Euler–Rayleigh sums for a confined well in two dimensions

(a) A particle in two dimensions is kept in r < 1, with ψ = 0 at r = 1. It has H = p² − λv, with ħ = 1 and v = 1/r. Enclose the coupling λ₁ above which it has a negative level. Also bound the next such coupling λ₂ with the same symmetry.
(b) Enclose the coupling λ₁ above which it has a negative level with angular momentum ℓ = 2. The rest is as in (a).
(c) Enclose the coupling λ₁ above which it has a negative level with angular momentum ℓ = 3. The rest is as in (a).

Bounds are rounded outwards (lower ones down, upper ones up). Gaps and percentages come from the rounded numbers as printed.

(a) The lowest state f is radial. Here ∇²f = f″ + f′/r, with weight r. The wall sets f(1) = 0. The regular solution of −∇²f = λvf is Σ(−λ)ᵏfₖ, with f₀ = 1, and each rⁿ in vfₖ puts rⁿ⁺²/((n + 2)²) into fₖ₊₁. With cₖ = fₖ(1), Σ(−λ)ᵏcₖ is entire of order ½ and equals Π(1 − λ/λⱼ). Newton's identities give sₖ = Σλⱼ⁻ᵏ, and sₖ^(−1/k) < λ₁ < sₖ₋₁/sₖ.

Order 1:
  f₁ = r
  c₁ = 1
  s₁ = c₁ = 1
so λ₁ ≥ 1.

Order 2:
  f₂ = r²/4
  c₂ = 1/4
  s₂ = c₁s₁ − 2c₂ = 1 − 1/2 = 1/2
so λ₁ ≥ 1.414 and λ₁ ≤ 2.

Order 3:
  f₃ = r³/36
  c₃ = 1/36
  s₃ = c₁s₂ − c₂s₁ + 3c₃ = 1/2 − 1/4 + 1/12 = 1/3
so λ₁ ≥ 1.4422 and λ₁ ≤ 1.5.

Order 4:
  f₄ = r⁴/576
  c₄ = 1/576
  s₄ = c₁s₃ − c₂s₂ + c₃s₁ − 4c₄ = 1/3 − 1/8 + 1/36 − 1/144 = 11/48
so λ₁ ≥ 1.44531 and λ₁ ≤ 1.45455.

Order 5:
  f₅ = r⁵/14400
  c₅ = 1/14400
  s₅ = c₁s₄ − c₂s₃ + c₃s₂ − c₄s₁ + 5c₅ = 11/48 − 1/12 + 1/72 − 1/576 + 1/2880 = 19/120
so λ₁ ≥ 1.445724 and λ₁ ≤ 1.447369.

So 1.445724 ≤ λ₁ ≤ 1.447369, a gap of 0.11% of λ₁ itself. Numerically (uncertified) λ₁ ≈ 1.4457965. On the same scale the lower bounds 1.000000, 1.414000, 1.442200, 1.445310 and 1.445724 miss it by 31%, 2.2%, 0.25%, 0.034% and 0.0050%, and the upper bounds 2.000000, 1.500000, 1.454550 and 1.447369 by 38%, 3.7%, 0.61% and 0.11%.

Removing the first term from s₂, which works best, gives λ₂ ≥ (1/2 − 1/1.447369²)^(−1/2) ≥ 6.6, against about 7.62 (uncertified).

(b) Writing ψ = r²e^(2iθ)f(r) makes f a radial function in 6 dimensions, with ∇²f = f″ + 5f′/r and weight r⁵. The regular solution of −∇²f = λvf is Σ(−λ)ᵏfₖ, with f₀ = 1, and each rⁿ in vfₖ puts rⁿ⁺²/((n + 2)(n + 6)) into fₖ₊₁.

Order 1:
  f₁ = r/5
  c₁ = 1/5
  s₁ = c₁ = 1/5
so λ₁ ≥ 5.

Order 2:
  f₂ = r²/60
  c₂ = 1/60
  s₂ = c₁s₁ − 2c₂ = 1/25 − 1/30 = 1/150
so λ₁ ≥ 12.2 and λ₁ ≤ 30.

Order 3:
  f₃ = r³/1260
  c₃ = 1/1260
  s₃ = c₁s₂ − c₂s₁ + 3c₃ = 1/750 − 1/300 + 1/420 = 1/2625
so λ₁ ≥ 13.79 and λ₁ ≤ 17.5.

Order 4:
  f₄ = r⁴/40320
  c₄ = 1/40320
  s₄ = c₁s₃ − c₂s₂ + c₃s₁ − 4c₄ = 1/13125 − 1/9000 + 1/6300 − 1/10080 = 31/1260000
so λ₁ ≥ 14.19 and λ₁ ≤ 15.49.

Order 5:
  f₅ = r⁵/1814400
  c₅ = 1/1814400
  s₅ = c₁s₄ − c₂s₃ + c₃s₂ − c₄s₁ + 5c₅ = 31/6300000 − 1/157500 + 1/189000 − 1/201600 + 1/362880 = 47/28350000
so λ₁ ≥ 14.324 and λ₁ ≤ 14.841.

So 14.324 ≤ λ₁ ≤ 14.841, a gap of 3.6% of λ₁ itself. Numerically (uncertified) λ₁ ≈ 14.3957. On the same scale the lower bounds 5.000, 12.200, 13.790, 14.190 and 14.324 miss it by 65%, 15%, 4.2%, 1.4% and 0.50%, and the upper bounds 30.000, 17.500, 15.490 and 14.841 by 108%, 22%, 7.6% and 3.1%.

Removing the first term from s₃, which works best, gives λ₂ ≥ (1/2625 − 1/14.841³)^(−1/3) ≥ 23.7, against about 30.6 (uncertified).

(c) Writing ψ = r³e^(3iθ)f(r) makes f a radial function in 8 dimensions, with ∇²f = f″ + 7f′/r and weight r⁷. The regular solution of −∇²f = λvf is Σ(−λ)ᵏfₖ, with f₀ = 1, and each rⁿ in vfₖ puts rⁿ⁺²/((n + 2)(n + 8)) into fₖ₊₁.

Order 1:
  f₁ = r/7
  c₁ = 1/7
  s₁ = c₁ = 1/7
so λ₁ ≥ 7.

Order 2:
  f₂ = r²/112
  c₂ = 1/112
  s₂ = c₁s₁ − 2c₂ = 1/49 − 1/56 = 1/392
so λ₁ ≥ 19.7 and λ₁ ≤ 56.

Order 3:
  f₃ = r³/3024
  c₃ = 1/3024
  s₃ = c₁s₂ − c₂s₁ + 3c₃ = 1/2744 − 1/784 + 1/1008 = 1/12348
so λ₁ ≥ 23.1 and λ₁ ≤ 31.5.

Order 4:
  f₄ = r⁴/120960
  c₄ = 1/120960
  s₄ = c₁s₃ − c₂s₂ + c₃s₁ − 4c₄ = 1/86436 − 1/43904 + 1/21168 − 1/30240 = 41/13829760
so λ₁ ≥ 24.09 and λ₁ ≤ 27.32.

Order 5:
  f₅ = r⁵/6652800
  c₅ = 1/6652800
  s₅ = c₁s₄ − c₂s₃ + c₃s₂ − c₄s₁ + 5c₅ = 41/96808320 − 1/1382976 + 1/1185408 − 1/846720 + 1/1330560 = 61/532445760
so λ₁ ≥ 24.44 and λ₁ ≤ 25.88.

So 24.44 ≤ λ₁ ≤ 25.88, a gap of 5.8% of λ₁ itself. Numerically (uncertified) λ₁ ≈ 24.682. On the same scale the lower bounds 7.00, 19.70, 23.10, 24.09 and 24.44 miss it by 72%, 20%, 6.4%, 2.4% and 0.98%, and the upper bounds 56.00, 31.50, 27.32 and 25.88 by 127%, 28%, 11% and 4.9%.

Removing the first term from s₃, which works best, gives λ₂ ≥ (1/12348 − 1/25.88³)^(−1/3) ≥ 35, against about 46.2 (uncertified).